The band edge of a layered potential

(a) A particle on the line has H = −d²/dx² + V (ħ²/2m = 1). V is periodic, and each period has layers of widths w = (1/2, 1/2, 1/4) and heights h = (0, 6, 3). Enclose the bottom E₀ of the spectrum.
(b) As in (a), with h = (0, 6, 8).

Bounds are rounded outwards (lower ones down, upper ones up), the free gap is rounded down, and the rank-one test's sum is rounded up. Percentages come from the rounded numbers as printed.

(a) The bottom belongs to a periodic function, and H ≥ V + W′ − W² for any W. The mean of V is μ = (3 + 3/4)/(5/4) = 3, an upper bound. With W′ = μ − V, W passes the interfaces at 0, 3/2, 0, 0 plus a constant, so centring it gives E₀ ≥ 3 − (3/4)² = 39/16 = 2.4375.

On one period −d²/dx² ≥ Δ(1 − |1⟩⟨1|), with Δ ≤ 4π²/(Σw)², the free gap, and |1⟩ the normalized constant. By Cauchy–Schwarz, H ≥ E if E < Δ and Σw/(h + Δ − E) ≤ Σw/Δ. Here 64π²/25 > 25 = Δ, and E = 271/100 passes the rank-one test: 50/2229 + 50/2829 + 25/2529 ≤ 0.0499911 ≤ 1/20. So E₀ ≥ 271/100 = 2.71.

For an upper bound let g be periodic with mean zero and g″ = V − μ, so that ∫Vg = −∫g′². At depth t in each layer, the first-order correction is
  g = 3/40 + 3t/5 − 3t²/2: ∫g′² = 21/200, ∫g² = 9/1600
  g = 3t²/2 − 9t/10: ∫g′² = 21/200, ∫g² = 9/1600
  g = 3t/5 − 3/40: ∫g′² = 9/100, ∫g² = 3/6400
In all ∫g′² = 3/10, ∫g² = 3/256 and ∫(V − μ)g² = 0. So 1 + g gives E₀ ≤ 3 + (−3/10)/(5/4 + 3/256) = 4461/1615 < 2.76223.

So 2.71000 ≤ E₀ ≤ 2.76223, a gap of 22% of the depth below V's mean (0.238). Numerically (uncertified) E₀ ≈ 2.761949. On the same scale the lower bounds 2.43750 and 2.71000 miss it by 136% and 22%, and the upper bounds 3.00000 and 2.76223 by 100% and 0.12%.

(b) The mean of V is μ = (3 + 2)/(5/4) = 4, an upper bound. With W′ = μ − V, W passes the interfaces at 0, 2, 1, 0 plus a constant, so centring it gives E₀ ≥ 4 − 1² = 3.

Here 64π²/25 > 25 = Δ, and E = 88/25 passes the rank-one test: 25/1074 + 25/1374 + 25/2948 ≤ 0.049953 ≤ 1/20. So E₀ ≥ 88/25 = 3.52.

At depth t in each layer, the first-order correction is
  g = 1/80 + 11t/10 − 2t²: ∫g′² = 103/600, ∫g² = 311/38400
  g = 1/16 − 9t/10 + t²: ∫g′² = 73/600, ∫g² = 191/38400
  g = −11/80 + t/10 + 2t²: ∫g′² = 133/1200, ∫g² = 57/25600
In all ∫g′² = 97/240, ∫g² = 47/3072 and ∫(V − μ)g² = −13/960. So 1 + g gives E₀ ≤ 4 + (−97/240 − 13/960)/(5/4 + 47/3072) = 71324/19435 < 3.6699.

So 3.5200 ≤ E₀ ≤ 3.6699, a gap of 45% of the depth below V's mean (0.331). Numerically (uncertified) E₀ ≈ 3.66936. On the same scale the lower bounds 3.0000 and 3.5200 miss it by 202% and 45%, and the upper bounds 4.0000 and 3.6699 by 100% and 0.16%.